Quantum bond vibrations in pentadienyl, C₅H₇

In a Su–Schrieffer–Heeger model without Coulomb terms, 5 π electrons in all, each of spin ½, move on 5 carbon atoms, bonded along 1–2–3–4–5. The one-electron matrix h has −t on each of the 4 bonds, and each t is the coordinate of its own untruncated oscillator, with the potential (t − 1)²/κ and the quantum ω. In units of an unstrained bond's hopping, κ = 1 and ω = 0.1. Enclose the ground energy E, counted from the free oscillators' zero-point energy.

Bounds are rounded outwards (lower ones down, upper ones up), and both terms of a bond's energy are rounded so as to lower it. The tables' gaps come from the printed numbers.

At t = 1, det(x + h) = x(x − 1)(x + 1)(x² − 3). The occupied Hückel levels are −1.732, −1.000, 0, the last singly, which give −5.464. A Lewis structure that doubles 2–3, 4–5, at t = 2, gives E ≤ −2·3 = −6.

At any geometry the electrons' energy is at least −tr|X|, with X = h − μ, and tr|X| ≤ tr(A + XA⁻¹X)/2 for every matrix A > 0. That is quadratic in the t's, so H lies above a set of softened harmonic oscillators. For μ = 0 and a diagonal A, each atom adds −A/2. A bond gains −ct², with c the mean of 1/A on its two atoms, and its ground energy is −c/(1 − κc) + (ω/2)(√(1 − κc) − 1).
A = 2.3, as in McClelland's bound, gives E ≥ −5·1.15 − 4(0.7693 + 0.0125) = −8.8772. Better, take A = 1.9 on the two atoms with one bond and 2.5 on the three atoms with two bonds:
two bonds of type 1–2: c = 44/95, 1 − κc = 51/95, energy −0.8628 − 0.0134
two bonds of type 2–2: c = 2/5, 1 − κc = 3/5, energy −0.6667 − 0.0113
So E ≥ −(2·1.9 + 3·2.5)/2 − 2·0.8762 − 2·0.678 = −8.7584.

From above, relaxing the bonds to t = 1 + κp, with p the bond order, moves the levels to −2.84, −1.82, 0, at an elastic cost of 1.935. From the unrounded levels, that determinant gives E ≤ −7.388, and mixing in states with one phonon and one electron–hole pair gives E ≤ −7.406 (20 ms). The tables give upper minus lower bound relative to the upper bound's gain over Hückel, here 1.942. The choice A = |X|, with μ at the Fermi level, makes the inequality exact at one geometry, but here μ lies on the half-filled level, so |X| is singular. The first two rows are worked above, and the last bound is a separate certificate with a full matrix A.
A | E ≥ | gap
a number | −8.8772 | 76%
by number of bonds | −8.7584 | 70%
optimized (30 ms) | −7.759 | 18%

The optimized A leaves frequencies of 0.09, 0.24, 0.75, 0.77 times ω. Against the determinant it loses 0.371, 71% of that in the potential's minimum and 29% in zero-point energy, while the phonon admixture gains 0.018. Uncertified:
bonds | relaxed t | mean t in the lower bound
1–2, 4–5 | 1.82 | 1.82
2–3, 3–4 | 1.54 | 1.53

one change | range of relaxed t | E ≥, optimized A | E ≤ | gap
ω = 0.03 | as above | −7.682 | −7.394 | 15%
ω = 0.3 | as above | −7.958 | −7.439 | 26%
ω = 0.5 | as above | −8.132 | −7.466 | 33%
ω = 1 | as above | −8.507 | −7.520 | 48%
κ = 0.1 | 1.06 to 1.08 | −5.726 | −5.658 | 35%
κ = 0.2 | 1.11 to 1.16 | −5.955 | −5.852 | 27%
κ = 0.3 | 1.17 to 1.24 | −6.180 | −6.046 | 23%
κ = 1.2 | 1.64 to 1.99 | −8.219 | −7.796 | 18%
κ = 1.5 | 1.79 to 2.25 | −8.915 | −8.381 | 18%